The dipole moment μ_z of proline from energy bounds alone

Proline, C₅H₉NO₂, has the SMILES OC(=O)C1CCCN1, whose order numbers its heavy atoms. The conformer taken has these (x, y, z) in Å: O1 (0.34, 1.18, −2.21), C2 (0, −0.09, −1.84), O3 (0.27, −1.05, −2.52), C4 (−0.78, −0.13, −0.52), C5 (−0.26, −1.28, 0.40), C6 (0.30, −0.55, 1.65), C7 (0.46, 0.90, 1.18), N8 (−0.71, 1.07, 0.31), H on O1 (0.79, 1.09, −3.07), H on C4 (−1.82, −0.31, −0.83), H on C5 (0.50, −1.86, −0.12), H on C5 (−1.07, −1.97, 0.66), H on C6 (−0.43, −0.59, 2.47), H on C6 (1.24, −0.99, 2.01), H on C7 (1.42, 1.03, 0.66), H on C7 (0.43, 1.63, 2.01), H on N8 (−0.65, 1.92, −0.25). Ĥ is the Coulomb Hamiltonian of 46 electrons (16 more are frozen) in 24 orbitals: 9a² 10a² 11a² 12a² 13a² 14a² 15a² 16a² 17a² 18a² 19a² 20a² 21a² 22a² 23a² 24a² 25a² 26a² 27a² 28a² 29a² 30a² 31a² of Hartree–Fock (RHF) in 6-31G, and the lowest of the 18 virtual combinations closest to the STO-3G space. Its rounded integrals define a finite-basis problem, not the continuum one. Energies are in mEh, with totals counted from E(RHF) = −398.572 Eh. The Fock levels are 9a −1495 (37% on O1), 10a −1388 (39% on O3), 11a −1243 (42% on N8), 12a −1040 (27% on C5), 13a −1020 (24% on C4), 14a −887 (20% on H), 15a −811 (32% on H), 16a −790 (29% on H), 17a −722 (22% on O1), 18a −702 (43% on O3), 19a −689 (22% on H), 20a −648 (24% on H), 21a −630 (41% on O1), 22a −595 (30% on O1), 23a −564 (31% on H), 24a −532, 25a −526 (25% on H), 26a −503 (20% on C6), 27a −490 (30% on O3), 28a −482 (27% on H), 29a −478 (24% on O3), 30a −461 (30% on O3), 31a −372 (67% on N8) and 32a 220 (60% on C2). Percentages are uncertified weights of orbitals on atoms (all H together) and, below, of vectors in excitations i → a of the RHF determinant (only the largest are listed).

ψ is the lowest of 300 ¹A states (in C₁), and A is the dipole moment μ_z, Σqz over all charges q, about the centre of nuclear charge (in D). Operators are projected on these states. Enclose ⟨A⟩ in ψ from the concavity of the lowest energy of Ĥ + λA, using a sharp floor under the second level and these trial states, found anew at each λ in fixed orbitals: Ritz vectors in the Hartree–Fock determinant's Krylov spaces. Bounds are rounded outwards. Widths are taken from the printed bounds; other table entries, intermediate steps and diagnostics use unrounded values.

As exceptions, the worked example's bounds on ⟨A⟩, its δ, each λ* and ratios quoted in the text come from the printed numbers. The Ritz bound U is rounded up, and Temple's L down.

Shell by shell, RHF gives 0.749 (frozen electrons) + 2×8.798 (9a) + 2×8.971 (10a) − 2×3.277 (11a) − 2×5.382 (12a) − 2×2.398 (13a) + 2×1.032 (14a) − 2×4.649 (15a) + 2×0.021 (16a) + 2×1.965 (17a) + 2×6.175 (18a) + 2×1.195 (19a) − 2×3.489 (20a) + 2×4.763 (21a) + 2×3.907 (22a) − 2×3.748 (23a) − 2×2.683 (24a) − 2×3.745 (25a) − 2×3.383 (26a) + 2×1.367 (27a) − 2×3.278 (28a) + 2×0.035 (29a) + 2×0.234 (30a) − 2×2.585 (31a) ≈ 0.44. A's spectrum lies between A₋ = −8.3 and A₊ = 40.8. With ψ as a trial state, the lowest ¹A level of Ĥ + λ(A − 0.4) obeys E₀(λ) ≤ E₀(0) + λ(⟨A⟩ − 0.4). So ⟨A⟩ is enclosed by a Ritz bound U ≥ E₀(0) and Temple's L = E − σ²/(β − E) ≤ E₀(±λ), where E and σ are a trial state's mean energy and spread. β is the second level (at λ = 0, 37% 30a → 32a) rounded down, and is proved by an untimed Cholesky factorization after lifting the lowest state. λ is in mEh per D.

Krylov 4 (4 functions) has U = −26.20. At λ = 10, L = −29.709 − 24.270²/(207 + 29.709) ≈ −32.20, so ⟨A⟩ ≥ 0.4 + (−32.20 + 26.20)/10 ≈ −0.20. At λ = −10, L = −25.406 − 14.894²/(224 + 25.406) ≈ −26.30, so ⟨A⟩ ≤ 0.4 + (−26.20 + 26.30)/10 ≈ 0.41.
λ | E | σ | β | L | ⟨A⟩
−50 | −84.69 | 165 | −277 | none | –
−20 | −27.69 | 22.3 | 165 | −30.29 | ≤ 0.61
−10 | −25.41 | 14.9 | 224 | −26.30 | ≤ 0.41
−5 | −25.45 | 16.7 | 225 | −26.56 | ≤ 0.48
−2 | −25.82 | 18.4 | 223 | −27.18 | ≤ 0.89
0 | −26.21 | 19.6 | 220 | −27.77 | –
2 | −26.70 | 20.7 | 218 | −28.46 | ≥ −0.73
5 | −27.64 | 22.2 | 214 | −29.69 | ≥ −0.30
10 | −29.71 | 24.3 | 207 | −32.20 | ≥ −0.20
20 | −35.56 | 27.0 | 190 | −38.80 | ≥ −0.23
50 | −65.09 | 37.3 | 129 | −72.25 | ≥ −0.53

Summed over excited states, the uncertified curvature −E₀″(0) is χ = 2×1.35²/451 (31% 29a → 32a) + 2×1.07²/492 (26% 30a → 32a) + 2×1.29²/518 (27% 29a → 32a) + 2×0.901²/562 (28% 18a → 32a) + … ≈ 0.0268. If the uncertainty δ = U − L(0) = 1.57 and χ stayed constant, ±λ would give a width of 2δ/λ + χλ, which is least, 0.58, at λ* = √(3.14/0.0268) ≈ 11. Of the actual 0.61, rounding aside, about 45% comes from curvature, 44% from the errors of L and the rest from the error of U. Upper bounds E cannot replace L: doing so at λ = ±0.5 would claim [0.1723, 0.1859], and miss the true 0.1628.

For each trial space, trying round λ in a range set by λ*, the excitation gap and A's spread, and with the width in units of 0.277, the distance from RHF's 0.440 to the uncertified true 0.163:
trial | dimension | ms each | δ | λ* | best λ tried | lower | upper | width
RHF | 1 | <0.1 | 130 | 98 | 50, −20 | −8 | 11 | 69
Krylov 2 | 2 | 0.2 | 25 | 43 | ±20 | −2.2 | 2.0 | 15
Krylov 4 | 4 | 0.4 | 1.6 | 11 | ±10 | −0.20 | 0.41 | 2.2
Krylov 6 | 6 | 0.5 | 0.035 | 1.6 | ±2 | 0.118 | 0.207 | 0.32
Krylov 8 | 8 | 0.6 | 0.0018 | 0.37 | ±0.5 | 0.152 | 0.173 | 0.076

From Krylov 4 to Krylov 8, δ shrinks 890-fold and the width 29-fold. The RHF value, 0.44001, is first excluded by Krylov 4, and Krylov 8 proves that correlation in this space lowers ⟨A⟩ by 0.267 to 0.289 D. ⟨A⟩ is positive, as Krylov 6 is the first to prove. Of the uncertified shift, −0.277, changes of occupation (chiefly 19a −0.003, 21a −0.012, 27a −0.016, 29a −0.014 and 32a +0.054) supply 0.320. The other −0.597 is off-diagonal, A_pq times the density matrix, with its largest terms from 27a–29a (2×5.52×(−0.0149) ≈ −0.16), 29a–32a (2×1.16×(−0.0353) ≈ −0.082) and 21a–32a (2×0.933×(−0.0267) ≈ −0.050).

Varying O1–C2 (moving its two sides rigidly), with new orbitals but λ kept near its best value above, Krylov 8 gives:
O1–C2 | RHF value | β − U | δ | λ | lower | upper
1.20 Å | 0.24 | 276 | 0.0017 | ±0.5 | −0.010 | 0.010
1.37 Å | 0.44 | 247 | 0.0018 | ±0.5 | 0.152 | 0.173
1.60 Å | 0.86 | 231 | 0.0019 | ±0.5 | 0.548 | 0.571
1.80 Å | 1.28 | 227 | 0.0019 | ±0.5 | 0.961 | 0.984
2.20 Å | 2.16 | 115 | 0.13 | ±2 | 1.46 | 1.69

So ⟨A⟩ rises at each step from 1.20 Å to 2.20 Å.